The first gap of a non-separable three-dimensional optical lattice, without searching the zone

An atom in the infinite continuum has H = −(∂x² + 2∂y² + ∂z²) + V, of period 2π in each coordinate, with

V = −2 C₁ − 2.5 C₂ − 2 C₃ − 0.8 C₄ − 1.5 C₅ + C₆
C₁ = cos x
C₂ = cos y
C₃ = cos z
C₄ = cos x cos z
C₅ = cos y cos z
C₆ = cos 2x cos 2z

All quantities are dimensionless, and Eₙ(k) is the nth Bloch level. Bound Δ = min E₂(k) − max E₁(k).

Bounds are rounded outwards (lower ones down, upper ones up). Percentages and bounds on Δ come from the printed numbers.

First compare with separable potentials. For factors in [−1, 1], a product falls short of 1 by at most the sum of their shortfalls, and is at most the mean of their squares. Both bounds are exact at the origin:

−1 + cos x + cos z ≤ C₄ ≤ 1/2 + (1/4) cos 2x + (1/4) cos 2z
−1 + cos y + cos z ≤ C₅ ≤ 1/2 + (1/4) cos 2y + (1/4) cos 2z
−1 + cos 2x + cos 2z ≤ C₆ ≤ 1/2 + (1/4) cos 4x + (1/4) cos 4z
V ≥ V₋ = −2.15 − 2 cos x + 0.8 cos 2x − 2.5 cos y − 0.375 cos 2y − 2 cos z + 0.425 cos 2z
V ≤ V₊ = 2.8 − 2.8 cos x + 0.25 cos 4x − 4 cos y − 4.3 cos z + 0.25 cos 4z

Their bands are sums of one-dimensional bands, whose edges are periodic or antiperiodic levels. Leaving out the constants:

axis | V₋: band 1 starts above | V₋: band 2 starts above | V₊: band 1 ends below
x | −0.883 | 0.249 | −1.677
y | −1.170 | 1.355 | −2.129
z | −0.953 | 0.411 | −2.887

So E₁ ≤ 2.8 − 1.677 − 2.129 − 2.887 = −3.893 and, exciting along x, E₂ ≥ −2.15 + 0.249 − 1.17 − 0.953 = −4.024. These bounds overlap, so they don't decide whether there is a gap.

Next put walls at x, y, z = ±π. Every Bloch state is allowed by free (Neumann) walls, and every state within hard (Dirichlet) walls obeys any Bloch condition. So at all k, E₂ is at least the second free level N₂, and E₁ at most the first hard level D₁. The box's states separate by parity. Term by term V ≥ −(2×1 + 2.5×1 + 2×1 + 0.8×1 + 1.5×1 + 1×1) = −9.8, and subdividing the cell proves V ≥ v = −7.99.

The factor cosⁿ(x/2) vanishes on the walls, and has ⟨−∂x²⟩ = n²/(8n − 4) and ⟨cos hx⟩ = n!²/[(n − h)!(n + h)!]. The product with n = 3, 3 and 4 has kinetic energy 9/20 + 9/10 + 4/7, and ⟨C₁⟩ = 3/4, ⟨C₂⟩ = 3/4, ⟨C₃⟩ = 4/5, ⟨C₄⟩ = 3/5, ⟨C₅⟩ = 3/5 and ⟨C₆⟩ = 3/25. So D₁ ≤ −4.313, which with the bound from V₋ gives Δ ≥ 0.289.

N₂ is the least of the second all-even free level and the other parities' lowest ones.

In large bases of sines and cosines, Ritz's method and a Schur complement, with V ≥ −7.99 on the omitted functions, give:

walls | first function | its energy | lowest level | second level
free | 1 | 0 | [−4.390, −4.389] | [−1.176, −1.175]
free | sin(z/2) | 1.25 | [−2.228, −2.227] | –
free | sin(y/2) | 1.75 | [−1.292, −1.291] | –
free | sin(x/2) | 1.25 | [−2.71756, −2.71755] | –
free | sin(y/2) sin(z/2) | 2.625 | [0.448, 0.449] | –
free | sin(x/2) sin(z/2) | 2.3 | [−0.177, −0.176] | –
free | sin(x/2) sin(y/2) | 3 | [0.412, 0.413] | –
free | sin(x/2) sin(y/2) sin(z/2) | 3.675 | [2.452, 2.453] | –
hard | cos(x/2) cos(y/2) cos(z/2) | −2.825 | [−4.37130, −4.37129] | –

So N₂ ≥ −2.71756, from the sin(x/2) level, D₁ ≤ −4.37129, and Δ ≥ 1.65373. Conversely, E₂ ≤ −2.71755 at k = (1/2, 0, 0) and E₁ ≥ −4.37130 at (1/2, 1/2, 1/2), so Δ ≤ 1.65375. Reflected in the walls, a box's states are Bloch states, and here the walls lose nothing within the precision. Smaller bases, with at least one function for each level, fall short of that upper bound on Δ as follows.

kinetic energy up to | free functions | N₂ ≥ | D₁ ≤ | Δ ≥ | relative shortfall | time
1 | 10 | −7.02 | −2.82 | −4.20 | 354% | 51 ms
2.5 | 26 | −6.04 | −2.82 | −3.22 | 295% | 84 ms
5 | 59 | −4.68 | −4.14 | −0.54 | 133% | 34 ms
10 | 138 | −2.82 | −4.33 | 1.51 | 8.7% | 0.1 s
20 | 343 | −2.7184 | −4.3708 | 1.6524 | 0.082% | 0.1 s
40 | 907 | −2.71756 | −4.37129 | 1.65373 | 0.0012% | 0.4 s

Moving one pair of walls to 0 and 2π gives N₂ ≥ −4.387 and D₁ ≤ −2.703 for x; N₂ ≥ −4.375 and D₁ ≤ −1.285 for y; N₂ ≥ −4.389 and D₁ ≤ −2.2 for z. Each of these fails to separate the bands.